The lowest σ level of charges 10 and −1 at R = 0.29, by local energies

In atomic units and in the 3D continuum, one electron has h = −∇²/2 − 10/r₁ + 1/r₂, with the two centres fixed 0.29 apart. Bound its lowest energy E.

Final and intermediate bounds are rounded outwards (lower ones down, upper ones up), with their coefficients and those of P rounded in the safe direction. Gaps come from the printed bounds.

1. One centre. Dropping 1/r₂ leaves an atom: E ≥ −10²/2 = −50.

2. Separation. Put ξ = (r₁ + r₂)/0.29, η = (r₂ − r₁)/0.29, x = (1 − η)/2 and ψ = (ξ + c)^σ·e^(βη − pξ)P(x), with σ = 2.61/(2p) − 1. Then hψ/ψ + 2p²/0.29² = (GP/P − f)/(2r₁r₂), where y = 1/(ξ + c),
f = σ[2pc + σ + 1 − 2(p(c² − 1) + cσ)y + (σ − 1)(c² − 1)y²] and GP = x(1 − x)(4(p² − β²)P + 4βP′ − P″) + (1 − 2x)((2β − 3.19)P − P′).
By Barta's inequality, P > 0 and GP ≥ P·max f prove that h is at least −2p²/R², with R the distance between the centres. P comes from the power series, and a polynomial is nonnegative on [0, 1] if its coefficients' running sums are.
At p = 1.409, σ = 2.61/2.818 − 1 ≈ −0.073811, and c = 1.02 gives f ≤ −0.2805 − 0.0027y + 0.0033y² ≤ −0.2805 for 0 < y ≤ 1/2.02.
With β = 1.5, P = 1 + 0.09x has GP + 0.2805P = 0.0005 + 0.049269x + 0.45777716x² + 0.09529884x³, with running sums 0.0005, 0.049769, 0.50754616, 0.602845.
So E ≥ −2·1.409²/0.29² ≥ −47.2124.
At p = 1.403, σ = 2.61/2.806 − 1 ≈ −0.069850, and c = 1.02 gives f ≤ −0.2648 − 0.0020y + 0.0031y² ≤ −0.2648 for 0 < y ≤ 1/2.02.
With β = 1.4, P = 1 − 0.126x − 0.032x² has GP + 0.2648P = 0.0008 − 0.0001888x + 0.023052264x² + 0.336601784x³ + 0.001076352x⁴, with running sums 0.0008, 0.0006112, 0.023663464, 0.360265248, 0.3613416.
So E ≥ −2·1.403²/0.29² ≥ −46.8112.
At p = 1.4008, σ = 2.61/2.8016 − 1 ≈ −0.068389, and c = 1.021 gives f ≤ −0.25933 − 0.00141y + 0.00311y² ≤ −0.25926 for 0 < y ≤ 1/2.021.
With β = 1.2, P = 1 − 0.5308x + 0.0853x² − 0.0226x³ has GP + 0.25926P = 0.00006 + 0.000039352x + 0.000199991152x² + 0.018258557216x³ + 0.064332939776x⁴ + 0.047210553856x⁵, with running sums 0.00006, 0.000099352, 0.000299343152, 0.018557900368, 0.082890840144, 0.130101394.
So E ≥ −2·1.4008²/0.29² ≥ −46.6645.

3. A trial state. Take e^(−1.42ξ)Y with Y = 1 + 1.5η + 1.3η² + 0.6η³. The volume element is (ξ² − η²)dξ dη. So for charges Z₁ and Z₂ and a decay rate w in ξ, ⟨h⟩ = 2⟨w²(ξ² − 1) + (1 − η²)Y′²/Y² − R(Z₁ + Z₂)ξ − R(Z₁ − Z₂)η⟩/(R²⟨ξ² − η²⟩), with separate averages over ξ and η. The weight e^(−2.84ξ) on ξ > 1 gives ⟨ξ⟩ = 96/71 and ⟨ξ²⟩ = 9841/5041. Also
Y² = 1 + 3η + 4.85η² + 5.1η³ + 3.49η⁴ + 1.56η⁵ + 0.36η⁶ and (1 − η²)Y′² = 2.25 + 7.8η + 9.91η² + 1.56η³ − 8.92η⁴ − 9.36η⁵ − 3.24η⁶.
The weight Y² has mean 8836/2625 on |η| < 1, and gives ⟨η⟩ = 11775/17672, ⟨η²⟩ = 4835/8836 and ⟨(1 − η²)Y′²/Y²⟩ = 17359/17672. So
⟨h⟩ ≈ 2(1.42²·0.952192 + 0.9822884 − 2.61·1.352113 − 3.19·0.6663083)/(0.29²(1.952192 − 0.5471933)), and ⟨h⟩ ≤ −46.5849.

Result: −46.6645 ≤ E ≤ −46.5849. Relative to the trial state's total binding, 46.5849, the gaps are 7.3% (one centre), 1.3% (P of degree 1), 0.49% (P of degree 2) and 0.17% (P of degree 3). Numerical separation gives −46.6197 (uncertified), 0.0448 above the lower bound and 0.0348 below the upper. At p = 1.4008, the best functions of ξ and η would have max f ≈ −0.259365 and min GP/P ≈ −0.256734 (uncertified), where the proof has −0.25926 for both.
With the centres' own energy −10/0.29, the total lies between −81.1473 and −81.0676, at least 31.0676 below the separated limit −50.

Second case. One electron has h = −∇²/2 − 10/r₁ + 1/r₂, with the two centres fixed 0.44 apart.

1. One centre. As in the last case.

2. Separation. Put ξ = (r₁ + r₂)/0.44, η = (r₂ − r₁)/0.44, x = (1 − η)/2 and ψ = (ξ + c)^σ·e^(βη − pξ)P(x), with σ = 3.96/(2p) − 1. Then hψ/ψ + 2p²/0.44² = (GP/P − f)/(2r₁r₂), where y = 1/(ξ + c),
f = σ[2pc + σ + 1 − 2(p(c² − 1) + cσ)y + (σ − 1)(c² − 1)y²] and GP = x(1 − x)(4(p² − β²)P + 4βP′ − P″) + (1 − 2x)((2β − 4.84)P − P′).
At p = 2.162, σ = 3.96/4.324 − 1 ≈ −0.084181, and c = 1.02 gives f ≤ −0.4483 + 0.0003y + 0.0037y² ≤ −0.4472 for 0 < y ≤ 1/2.02.
With β = 2.2, P = 1 has GP + 0.4472P = 0.0072 + 0.216976x + 0.663024x², with running sums 0.0072, 0.224176, 0.8872.
So E ≥ −2·2.162²/0.44² ≥ −48.2877.
At p = 2.154, σ = 3.96/4.308 − 1 ≈ −0.080780, and c = 1.02 gives f ≤ −0.4292 + 0.0008y + 0.0036y² ≤ −0.4279 for 0 < y ≤ 1/2.02.
With β = 2.1, P = 1 − 0.213x has GP + 0.4279P = 0.0009 + 0.0288413x + 0.401977968x² + 0.195718032x³, with running sums 0.0009, 0.0297413, 0.431719268, 0.6274373.
So E ≥ −2·2.154²/0.44² ≥ −47.9310.
At p = 2.151, σ = 3.96/4.302 − 1 ≈ −0.079498, and c = 1.02 gives f ≤ −0.4220 + 0.0010y + 0.0035y² ≤ −0.4206 for 0 < y ≤ 1/2.02.
With β = 2, P = 1 − 0.4194x + 0.0422x² has GP + 0.4206P = 0.00030036x + 0.0025839624x² + 0.5530213664x³ − 0.1058040088x⁴, with running sums 0, 0.00030036, 0.0028843224, 0.5559056888, 0.45010168.
So E ≥ −2·2.151²/0.44² ≥ −47.7976.

3. A trial state. Take e^(−2.2ξ)Y with Y = 1 + 2.4η + 3.7η² + 2.4η³. The weight e^(−4.4ξ) on ξ > 1 gives ⟨ξ⟩ = 27/22 and ⟨ξ²⟩ = 377/242. Also
Y² = 1 + 4.8η + 13.16η² + 22.56η³ + 25.21η⁴ + 17.76η⁵ + 5.76η⁶ and (1 − η²)Y′² = 5.76 + 35.52η + 83.56η² + 71.04η³ − 37.48η⁴ − 106.56η⁵ − 51.84η⁶.
The weight Y² has mean about 11.251524 on |η| < 1, and gives ⟨η⟩ ≈ 0.7687086, ⟨η²⟩ = 2441/3811 and ⟨(1 − η²)Y′²/Y²⟩ ≈ 1.663030. So
⟨h⟩ ≈ 2(2.2²·0.557851 + 1.663030 − 3.96·1.227273 − 4.84·0.7687086)/(0.44²(1.557851 − 0.6405143)), and ⟨h⟩ ≤ −47.4955.

Result: −47.7976 ≤ E ≤ −47.4955. Relative to the trial state's total binding, 47.4955, the gaps are 5.3% (one centre), 1.7% (P of degree 0), 0.92% (P of degree 1) and 0.64% (P of degree 2). Numerical separation gives −47.7357 (uncertified). At p = 2.151, the best functions of ξ and η would have max f ≈ −0.42090 and min GP/P ≈ −0.41545 (uncertified), where the proof has −0.4206 for both.
With the centres' own energy −10/0.44, the total lies between −70.5249 and −70.2227, at least 20.2227 below the separated limit −50.

Third case. One electron has h = −∇²/2 − 10/r₁ + 1/r₂, with the two centres fixed 0.63 apart.

1. One centre. As in the last case.

2. Separation. Put ξ = (r₁ + r₂)/0.63, η = (r₂ − r₁)/0.63, x = (1 − η)/2 and ψ = (ξ + c)^σ·e^(βη − pξ)P(x), with σ = 5.67/(2p) − 1. Then hψ/ψ + 2p²/0.63² = (GP/P − f)/(2r₁r₂), where y = 1/(ξ + c),
f = σ[2pc + σ + 1 − 2(p(c² − 1) + cσ)y + (σ − 1)(c² − 1)y²] and GP = x(1 − x)(4(p² − β²)P + 4βP′ − P″) + (1 − 2x)((2β − 6.93)P − P′).
At p = 3.101, σ = 5.67/6.202 − 1 ≈ −0.085779, and c = 1.013 gives f ≤ −0.6173 − 0.0009y + 0.0025y² ≤ −0.6171 for 0 < y ≤ 1/2.013.
With β = 3.3, P = 1 + 0.287x has GP + 0.6171P = 0.0001 + 0.0096017x + 0.033894748x² + 1.462321252x³, with running sums 0.0001, 0.0097017, 0.043596448, 1.5059177.
So E ≥ −2·3.101²/0.63² ≥ −48.4566.

3. A trial state. Take e^(−3.1ξ)Y with Y = 1 + 2.4η + 4η² + 8η³ + 6η⁴. The weight e^(−6.2ξ) on ξ > 1 gives ⟨ξ⟩ = 36/31 and ⟨ξ²⟩ = 1321/961. Also
Y² = 1 + 4.8η + 13.76η² + 35.2η³ + 66.4η⁴ + 92.8η⁵ + 112η⁶ + 96η⁷ + 36η⁸ and (1 − η²)Y′² = 5.76 + 38.4η + 173.44η² + 460.8η³ + 780.8η⁴ + 652.8η⁵ − 384η⁶ − 1152η⁷ − 576η⁸.
The weight Y² has mean 583/15 on |η| < 1, and gives ⟨η⟩ = 17096/20405, ⟨η²⟩ ≈ 0.727827256 and ⟨(1 − η²)Y′²/Y²⟩ = 10592/4081. So
⟨h⟩ ≈ 2(3.1²·0.37460978 + 2.59544229 − 5.67·1.16129032 − 6.93·0.837833864)/(0.63²(1.37460978 − 0.727827256)), and ⟨h⟩ ≤ −48.2670.

Result: −48.4566 ≤ E ≤ −48.267. Relative to the trial state's total binding, 48.267, the gaps are 3.6% (one centre) and 0.39% (P of degree 1). Numerical separation gives −48.4143 (uncertified). At p = 3.101, the best functions of ξ and η would have max f ≈ −0.61727 and min GP/P ≈ −0.61194 (uncertified), where the proof has −0.6171 for both.
With the centres' own energy −10/0.63, the total lies between −64.3297 and −64.1400, at least 14.14 below the separated limit −50.